Where Temple's bound loses for ¹Σ⁺, ³Σ⁺ and ³Π in LiHe₂H⁶⁺ (line with spacings R, 3R/2 and R, R = 1.25 bohr)

Two electrons move in the continuum around fixed nuclei: Li, He(1), H and He(2) lie on a line in that order, with spacings R, 3R/2 and R, where R = 1.25. In atomic units Ĥ = h₁ + h₂ + 1/r₁₂, with h = −∇²/2 − 3/r_Li − 2/r_He(1) − 1/r_H − 2/r_He(2). Energies omit the nuclear repulsion, 2/1.25 + 6/1.25 + 2/1.875 + 3/3.125 + 4/3.125 + 6/4.375 ≈ 11.078. The point group is C∞v, of whose rotations about the z axis only multiples of 45° are used to sort the states. In each of the sectors ¹Σ⁺ (totally symmetric), ³Σ⁺ and ³Π (transforming like x), the levels are E₀ ≤ E₁ ≤ …, with each multiplet counted once. How is a trial function's residual spread over kinetic energy, and what does weighting it gain?

Bounds are rounded outwards (lower ones and ρ down, upper ones up), and gaps and percentages come from the printed numbers. Gaps, w and w·m are rounded up, and shares of ‖r‖² down.

Certified lower bounds on the levels of h include −6.996 (1σ), −5.168 (2σ), −4.288 (3σ), −3.304 (1π), −3.302 (4σ), −2.585 (2π) and −2.151 (3π). Their sums bound the levels of Ĥ, as the repulsion is positive. Bazley's projection, 1/r₁₂ ≥ (Q r₁₂ Q)⁻¹ with Q spanned by the pairs of 27 orbitals, restores part of it:

sector | some low configurations without repulsion | Bazley's E₀ ≥ | Bazley's E₁ ≥
¹Σ⁺ | (1σ)² −13.992, 1σ 2σ −12.164, 1σ 3σ −11.284 | −12.558 | −11.157
³Σ⁺ | 1σ 2σ −12.164, 1σ 3σ −11.284, 1σ 4σ −10.298 | −11.429 | −11.011
³Π | 1σ 1π −10.300, 1σ 2π −9.581, 1σ 3π −9.147 | −9.630 | −9.179

For a normalized ψ of K symmetrized correlated Gaussians, λ = ⟨Ĥ⟩ is an upper bound and r = (Ĥ − λ)ψ is the residual. If λ < ρ ≤ E₁, then (Ĥ − E₀)(Ĥ − ρ) ≥ 0, which gives Temple's E₀ ≥ λ − ‖r‖²/(ρ − λ). Even with half its kinetic energy, h is certified to stay above −14.1. So with T the electrons' kinetic energy and any s > 0, Ĥ + c ≥ (T + s)/2 for c = 28.2 + s/2. Dividing the product by Ĥ + c discounts the residual's short wavelengths, and gives the weighted bound E₀ ≥ λ − μ(ρ + c)/(ρ − λ) for a certified μ ≥ 2⟨r|(T + s)⁻¹|r⟩. Both norms are rounded up far enough to cover the rounding of λ.

Both norms come from m(t) = ⟨r|exp(−tT)|r⟩, in which kinetic energies above about 1/t are damped: ‖r‖² = m(0), and μ must be at least 2∫exp(−st)m(t)dt over t > 0. That integrand is convex, so trapezoids overestimate it, and any μ ≥ Σ w·m will do. The weight w is exp(−st) times the lengths of the intervals beside t, with 2/s for the unbounded one. Each sector's first table has m for several bases, and that sum for the largest, all rounded up. Its second compares some smaller bases' gaps with their error, estimated by the height δ of their λ above the best one.

¹Σ⁺ has ρ = −11.157, s = 5 and c = 30.7:

t | m, K = 16 | m, K = 64 | m, K = 256 | w | w·m
0 | 9.64 | 1.87 | 0.348 | 1.00×10⁻⁶ | 3.48×10⁻⁷
1×10⁻⁶ | not computed | not computed | 0.0186 | 5.00×10⁻⁶ | 9.30×10⁻⁸
5×10⁻⁶ | not computed | not computed | 0.00527 | 1.90×10⁻⁵ | 1.01×10⁻⁷
2×10⁻⁵ | not computed | 0.252 | 0.00171 | 9.50×10⁻⁵ | 1.63×10⁻⁷
0.0001 | 3.41 | 0.0829 | 0.000532 | 0.000480 | 2.56×10⁻⁷
0.0005 | 1.41 | 0.0230 | 0.000169 | 0.00190 | 3.22×10⁻⁷
0.002 | 0.558 | 0.00761 | 5.96×10⁻⁵ | 0.00941 | 5.61×10⁻⁷
0.01 | 0.134 | 0.00202 | 1.50×10⁻⁵ | 0.0457 | 6.86×10⁻⁷
0.05 | 0.0248 | 0.000390 | 2.14×10⁻⁶ | 0.148 | 3.17×10⁻⁷
0.2 | 0.00357 | 4.82×10⁻⁵ | 2.36×10⁻⁷ | 0.203 | 4.80×10⁻⁸

The sum is at most 2.90×10⁻⁶. With μ = 2.90×10⁻⁶ and λ = −12.4381726 the gap is 2.90×10⁻⁶·19.543/1.2811726 ≤ 0.0000443, against Temple's 0.348/1.2811726 ≤ 0.272. So E₀ ∈ [−12.4382169, −12.4381726].

K | λ | δ | ‖r‖² | μ | Temple gap/δ | weighted gap/δ
4 | −12.265 | 0.173 | 26.6 | 0.278 | 139 | 28
8 | −12.393 | 0.0452 | 17.3 | 0.0905 | 310 | 32
16 | −12.428 | 0.0102 | 9.64 | 0.0211 | 744 | 32
32 | −12.4367 | 0.00147 | 5.00 | 0.00353 | 2658 | 37
64 | −12.43801 | 0.000163 | 1.87 | 0.000378 | 8956 | 35

³Σ⁺ has ρ = −11.011, s = 5 and c = 30.7:

t | m, K = 16 | m, K = 64 | m, K = 256 | w | w·m
0 | 9.78 | 2.80 | 0.387 | 1.00×10⁻⁶ | 3.87×10⁻⁷
1×10⁻⁶ | not computed | not computed | 0.0452 | 5.00×10⁻⁶ | 2.26×10⁻⁷
5×10⁻⁶ | not computed | not computed | 0.0177 | 1.90×10⁻⁵ | 3.37×10⁻⁷
2×10⁻⁵ | not computed | 0.671 | 0.00719 | 9.50×10⁻⁵ | 6.84×10⁻⁷
0.0001 | 3.87 | 0.240 | 0.00215 | 0.000480 | 1.04×10⁻⁶
0.0005 | 1.34 | 0.0757 | 0.000666 | 0.00190 | 1.27×10⁻⁶
0.002 | 0.481 | 0.0262 | 0.000252 | 0.00941 | 2.38×10⁻⁶
0.01 | 0.146 | 0.00710 | 6.34×10⁻⁵ | 0.0457 | 2.90×10⁻⁶
0.05 | 0.0322 | 0.00131 | 8.64×10⁻⁶ | 0.148 | 1.28×10⁻⁶
0.2 | 0.00539 | 0.000183 | 8.76×10⁻⁷ | 0.203 | 1.78×10⁻⁷

The sum is at most 1.07×10⁻⁵. With μ = 1.07×10⁻⁵ and λ = −11.398407 the gap is 1.07×10⁻⁵·19.689/0.387407 ≤ 0.000544, against Temple's 0.387/0.387407 ≤ 0.999. So E₀ ∈ [−11.398951, −11.398407].

K | λ | δ | ‖r‖² | μ | Temple gap/δ | weighted gap/δ
4 | −11.257 | 0.141 | 22.4 | 0.205 | 646 | 116
8 | −11.349 | 0.0494 | 16.4 | 0.0749 | 982 | 88
16 | −11.383 | 0.0154 | 9.78 | 0.0225 | 1707 | 77

³Π has ρ = −9.179, s = 10 and c = 33.2 (its Gaussians also reach ³Φ, which Bazley's bound puts above −8.796):

t | m, K = 16 | m, K = 64 | m, K = 256 | w | w·m
0 | 7.19 | 2.27 | 0.410 | 5.00×10⁻⁶ | 2.05×10⁻⁶
5×10⁻⁶ | not computed | not computed | 0.0228 | 2.00×10⁻⁵ | 4.56×10⁻⁷
2×10⁻⁵ | not computed | 0.520 | 0.00975 | 9.50×10⁻⁵ | 9.27×10⁻⁷
0.0001 | 2.83 | 0.143 | 0.00371 | 0.000480 | 1.79×10⁻⁶
0.0005 | 1.02 | 0.0411 | 0.00183 | 0.00190 | 3.48×10⁻⁶
0.002 | 0.427 | 0.0161 | 0.000877 | 0.00932 | 8.18×10⁻⁶
0.01 | 0.133 | 0.00515 | 0.000294 | 0.0435 | 1.28×10⁻⁵
0.05 | 0.0312 | 0.00118 | 6.57×10⁻⁵ | 0.116 | 7.63×10⁻⁶
0.2 | 0.00567 | 0.000173 | 1.04×10⁻⁵ | 0.0474 | 4.93×10⁻⁷

The sum is at most 3.79×10⁻⁵. With μ = 3.79×10⁻⁵ and λ = −9.60832 the gap is 3.79×10⁻⁵·24.021/0.42932 ≤ 0.00213, against Temple's 0.410/0.42932 ≤ 0.955. So E₀ ∈ [−9.61045, −9.60832].

K | λ | δ | ‖r‖² | μ | Temple gap/δ | weighted gap/δ
2 | −9.327 | 0.281 | 22.2 | 0.322 | 534 | 186
4 | −9.478 | 0.130 | 16.0 | 0.119 | 412 | 74
8 | −9.560 | 0.0483 | 10.9 | 0.0498 | 592 | 65
16 | −9.596 | 0.0123 | 7.19 | 0.0177 | 1402 | 83

At most 2.72 m(t) of ‖r‖² can lie at kinetic energies T < 1/t, so the rest lies higher. That share is shown for the largest basis, using a lower bound on its ‖r‖². The table also gives the factors by which the error and the two norms fall as K grows, and the enclosure's width relative to the ionization energy (the ion's ground energy, from a separate trial function, less this level's upper bound: −6.988 + 12.438 = 5.450 for ¹Σ⁺, −6.988 + 11.398 = 4.410 for ³Σ⁺, −6.988 + 9.608 = 2.620 for ³Π).

sector | share of ‖r‖² | K | δ falls by | μ by | ‖r‖² by | width | seconds for the largest basis
¹Σ⁺ | 1 − 2.72·0.0186/0.346 ≥ 85% at T > 1000000 | 16 → 64 | 63 | 56 | 5.2 | 0.00081% | 26
³Σ⁺ | 1 − 2.72·0.0177/0.386 ≥ 87% at T > 200000 | 4 → 16 | 9.2 | 9.1 | 2.3 | 0.012% | 26
³Π | 1 − 2.72·0.0228/0.408 ≥ 84% at T > 200000 | 4 → 16 | 11 | 6.7 | 2.2 | 0.081% | 43